Zero-point energy of FBaBr with the exact kinetic energy

In FBaBr, let ρ₁ and ρ₂ be the vectors from the central Ba to F and Br, in units of 2.193 and 2.952 Å, and θ the angle between them. Put uᵢ = 1/|ρᵢ|, zᵢ = 1 − uᵢ and d = cos θ + 0.566. With the commonest isotopes and the centre of mass removed, in cm⁻¹,

H = −0.1845∇₁² − 0.02451∇₂² − (0.1594∇₁ + 0.1184∇₂)² + V₁ + V₂ + (0.1845u₁² + 0.02451u₂²)(28900d² − 4300d³) + W,
V₁ = 245000z₁² − 254000z₁³ + 5000000z₁⁶,
V₂ = 201000z₂² − 282000z₂³ + 10000000z₂⁶,
W = 42000z₁z₂ + 12000z₁u₁d + 13000z₂u₁d.

The potential was fitted to B3LYP/def2-TZVPP gradients near equilibrium, except for the sixth powers, which were added to keep each Vᵢ above most of its quadratic term. The rounded numbers define H. Bound the lowest of its levels E₀ ≤ E₁ ≤ … with zero angular momentum. All claims are about this model, not about experiment.

Bounds, including any figure marked "at least", are rounded outwards (lower ones down, upper ones up), and the coefficients of inequalities in the safe direction. Gaps and percentages come from the printed bounds.

Three steps lead to a solvable operator below H. The term with the sum of gradients is the central Ba atom's kinetic energy, which is nonnegative and is dropped. By Sturm's theorem V₁ ≥ 200000z₁² and V₂ ≥ 160000z₂². And completing squares, 42000z₁z₂ ≥ −13400z₁² − 33000z₂², 12000z₁u₁d ≥ −44900z₁² − 4350·0.1845u₁²d² and 13000z₂u₁d ≥ −52700z₂² − 4350·0.1845u₁²d²; the bend on the other bond is lowered by the same 8700d², to match.

At zero angular momentum ψ depends only on the lengths ρᵢ and on c = cos θ, and on ρ₁ρ₂ψ each −∇ᵢ² acts as −∂²/∂ρᵢ² + uᵢ²L², with L² = −∂_c(1 − c²)∂_c. What is left therefore separates, since both bonds see the same angular operator L² + 20200d² − 4300d³. Its lowest levels λ are at least 116.06, 348.18 and 578.02, as found in Legendre polynomials with the potential among high degrees replaced by its minimum.

Each bond is then a Kratzer problem k(−∂²/∂ρ² + λu²) + Dz², with levels D(1 − g/n²) for g = D/k and n = v + ½ + √(g + λ + ¼), v = 0, 1, …. For Ba–F, k = 0.1845 and D = 200000 − 13400 − 44900 = 141700, so g ≈ 768022 and the lowest has n − √g ≈ 0.566357 and an energy of at least 182.97. For Ba–Br, k = 0.02451 and D = 160000 − 33000 − 52700 = 74300, so g ≈ 3031420 and the lowest has n − √g ≈ 0.533401 and an energy of at least 45.5. Adding the two bonds' energies at the same λ, for quanta (v₁, v₂, angular), gives E₀ ≥ 228.47 from (0, 0, 0), E₁ ≥ 276.87 from (0, 0, 1), E₂ ≥ 313.67 from (0, 1, 0) and E₃ ≥ 324.79 from (0, 0, 2) (200 ms).

That bound on E₀ is 117.2 under the best upper bound below, or 34% of E₀. In the best trial state below (uncertified), the central atom's kinetic energy accounts for 32.1 of it, the lowered stretching curves for 29.5 and the cross terms for 49.4; the other 6.2 is gained by relaxing the state.

Temple's inequality needs a bound on E₁ above E₀ ≈ 345.6, and 276.87 is below it. Call the separable operator H₀. The levels of H₀ + t(H − H₀) rise with t, so a lower bound at one t holds at all larger t, and for H. If at some t a level's Ritz value is under the known bound on the next, Lehmann's method bounds that level and all lower ones from below. Starting from the separable state (0, 2, 0), with 520 functions (32 s):

t | known | Ritz value of the level beneath, at this t | new bounds
0.14 | E₆ ≥ 398.72 | 396.5 | E₅ ≥ 396.4, E₄ ≥ 395
0.36 | E₄ ≥ 395 | 391.6 | E₃ ≥ 391.6
0.42 | E₃ ≥ 391.6 | 388.2 | E₂ ≥ 388.1
0.82 | E₂ ≥ 388.1 | 385.1 | E₁ ≥ 385.1

Now take ρ₁^1080.9 exp(−1080ρ₁) ρ₂^2285.1 exp(−2284ρ₂) (1 − cos θ)^96(1 + cos θ)^27 times a polynomial in ρ₁, ρ₂ and cos θ. All integrals are rational multiples of its norm (4.4 s). The Ritz energy ε is an upper bound, and with E₁ ≥ 385.1 and the variance σ², Temple's lower bound is ε − σ²/(385.1 − ε), provided that the denominator is positive.

degree | functions | ε | σ² | Temple's bound | gap/E₀
0 | 1 | 348.4 | 1092 | 318.6 | 8.6%
2 | 10 | 345.9 | 103.5 | 343.2 | 0.78%
4 | 35 | 345.66 | 4.504 | 345.54 | 0.035%
6 | 84 | 345.647 | 0.4276 | 345.636 | 0.0032%
8 | 165 | 345.6461 | 0.06312 | 345.6444 | 0.00049%
10 | 286 | 345.64591 | 0.01188 | 345.64560 | 9.0×10⁻⁵%

So 345.64560 ≤ E₀ ≤ 345.64591 for FBaBr. The harmonic frequencies of this H are 452.985, 177.470 and 62.568, and half their sum, 346.5115, is too high by at least 0.86. The best state has ⟨z₁⟩ = 0.00179, ⟨z₂⟩ = 0.000866 and ⟨d⟩ = −0.0041, uncertified.

Gaps and ratios use the printed bounds unless stated. Intermediate decimals and uncertified values are each rounded from full precision, but the half sum and the gain from relaxing use the printed ones. The final lower bound is the row of degree 10.